Freezing one spin at a time: a lower bound for a C₁₁H₁₁ anion with one pentagon in the Hubbard model

The neutral parent is C₁₁H₁₁, with the SMILES [CH2]C([CH2])=CC([CH2])=C1C=CC=C1. Its 11 carbons, numbered in that order, have one π orbital each, and the 11 bonds are 1–2–3, 4–5–6, 7–8–9–10–11, 2–4, 5–7 and 7–11. The Hamiltonian is H = −t Σ hᵢⱼ + U Σ nᵢ↑nᵢ↓, where hᵢⱼ = Σσ (c†ᵢσ cⱼσ + h.c.) hops along a bond. Here t = 1 and U = 4, so energies are in units of t.

We bound E₀, the lowest energy of this finite lattice model with 12 π electrons, from below using only 11×11 matrices.

Bounds are rounded outwards (lower ones down, upper ones up), unless marked “about”. Gaps and percentages come from the printed numbers.

The Hückel levels are −2.251, −1.834, −1.321, −0.618, −0.483, 0 (twice), 1.039, 1.618, 1.696 and 2.153, so 12 free electrons leave an open shell, with two in the two orbitals at 0. Minimizing the one-body part and the interaction separately gives about −9.01. From above, the best determinant found, with Sᶻ = 1, gives −2.058 and a Lanczos vector of spin 1 over 213,444 determinants gives E₀ ≤ −3.456, a correlation energy of 1.398.

Every multiplet has a state with six electrons of each spin. Write H = H↑ + H↓, where H↑ has the up spins' one-body terms and half of the interaction. The down electrons don't move in H↑ (a Falicov–Kimball model), so its minimum is found by freezing them on six atoms, raising those by 2, and filling the lowest six levels. H↓ has the same minimum. There are 462 patterns, in 204 symmetry classes, and all were bounded in interval arithmetic in 0.01 s. These are the lowest eight and the highest two. A bond is cut if just one of its ends holds a frozen electron.

frozen on | equivalent patterns | bonds cut | moving electrons there | energy ≥
{2, 5, 6, 7, 8, 10} | 2 | 8 | 1.66 | −2.0666
{1, 2, 3, 5, 8, 10} | 2 | 8 | 1.75 | −2.0614
{1, 2, 3, 5, 8, 11} | 1 | 8 | 1.76 | −2.0408
{2, 4, 5, 6, 7, 9} | 2 | 6 | 1.72 | −2.0363
{2, 5, 8, 9, 10, 11} | 1 | 8 | 1.60 | −2.0298
{2, 4, 5, 6, 8, 10} | 2 | 7 | 1.75 | −2.0162
{2, 5, 7, 8, 9, 11} | 2 | 7 | 1.59 | −2.0098
{2, 4, 5, 6, 8, 11} | 1 | 7 | 1.75 | −2.0017
{1, 3, 4, 6, 8, 9} | 2 | 7 | not unique | −1.1112
{1, 2, 3, 4, 5, 6} | 1 | 1 | 1.84 | −0.9595

With {2, 5, 6, 7, 8, 10} frozen, the filled levels are −1.210, −1.071, −0.398, −0.252, 0 and 0.865, and the next is 1.529. Before rounding, the filled levels add up to the table's first energy, so E₀ ≥ 2×(−2.0666) = −4.1332. That closes 88% of the distance from −9.01 to the upper bound and leaves 48% of the correlation energy.

Nothing yet makes the frozen and the moving electrons share one density, as the two spins do at Sᶻ = 0 in any multiplet. Adding Σ wᵢ(nᵢ↑ − nᵢ↓) to H↑ and subtracting it from H↓ leaves H unchanged, and keeps the halves mirror images. A moving electron now pays wᵢ and a frozen one −wᵢ. The table gives mean densities per spin and atom for the pattern above, each rounded on its own, and tuned values of w, with w₁ = 0.

equivalent atoms | frozen | moving | trial state | w
1, 3 | 0 | 0.91 | 0.50 | 0
2 | 1 | 0.25 | 0.50 | −0.08
4 | 0 | 0.86 | 0.51 | 0.05
5 | 1 | 0.38 | 0.52 | −0.07
6 | 1 | 0.17 | 0.52 | −0.02
7 | 1 | 0.39 | 0.60 | −0.01
8, 11 | 1/2 | 0.54 | 0.59 | 0.02
9, 10 | 1/2 | 0.52 | 0.59 | 0.01

lowest patterns now | bonds cut | filled levels' sum ≥ | Σw over the pattern | energy ≥
{1, 2, 4, 6, 7, 9} | 8 | −1.9988 | −0.05 | −1.9488
{1, 2, 3, 5, 8, 10} | 8 | −2.0685 | −0.12 | −1.9485
{2, 5, 8, 9, 10, 11} | 8 | −2.0358 | −0.09 | −1.9458
{1, 4, 6, 7, 9, 10} | 9 | −1.9042 | 0.04 | −1.9442
{1, 2, 3, 5, 8, 11} | 8 | −2.0530 | −0.11 | −1.9430
{2, 4, 5, 6, 8, 11} | 7 | −2.0221 | −0.08 | −1.9421

So E₀ ≥ 2×(−1.9488) = −3.8976, and the gap shrinks by 35%, to 32% of the correlation energy. For other U and electron numbers N the same steps give:

U | N | a lowest pattern at w = 0 | bonds cut | E₀ ≥ | with tuned w | E₀ ≤ (determinant)
−4 | 12 | {2, 4, 6, 7, 8, 10} | 9 | −30.646 | −30.592 | −28.643
0.5 | 12 | {1, 2, 3, 5, 8, 10} | 8 | −11.658 | −11.619 | −11.503
2 | 12 | {1, 2, 3, 5, 8, 10} | 8 | −8.040 | −7.895 | −7.106
8 | 12 | {2, 5, 7, 8, 9, 11} | 7 | 1.571 | 1.999 | 4.243
16 | 12 | {2, 5, 7, 8, 9, 11} | 7 | 10.793 | 11.211 | 13.250
4 | 10 | {1, 3, 4, 6, 7} | 8 | −8.571 | −7.804 | −5.807
4 | 14 | {2, 5, 7, 8, 9, 10, 11} | 5 | 1.548 | 2.852 | 4.589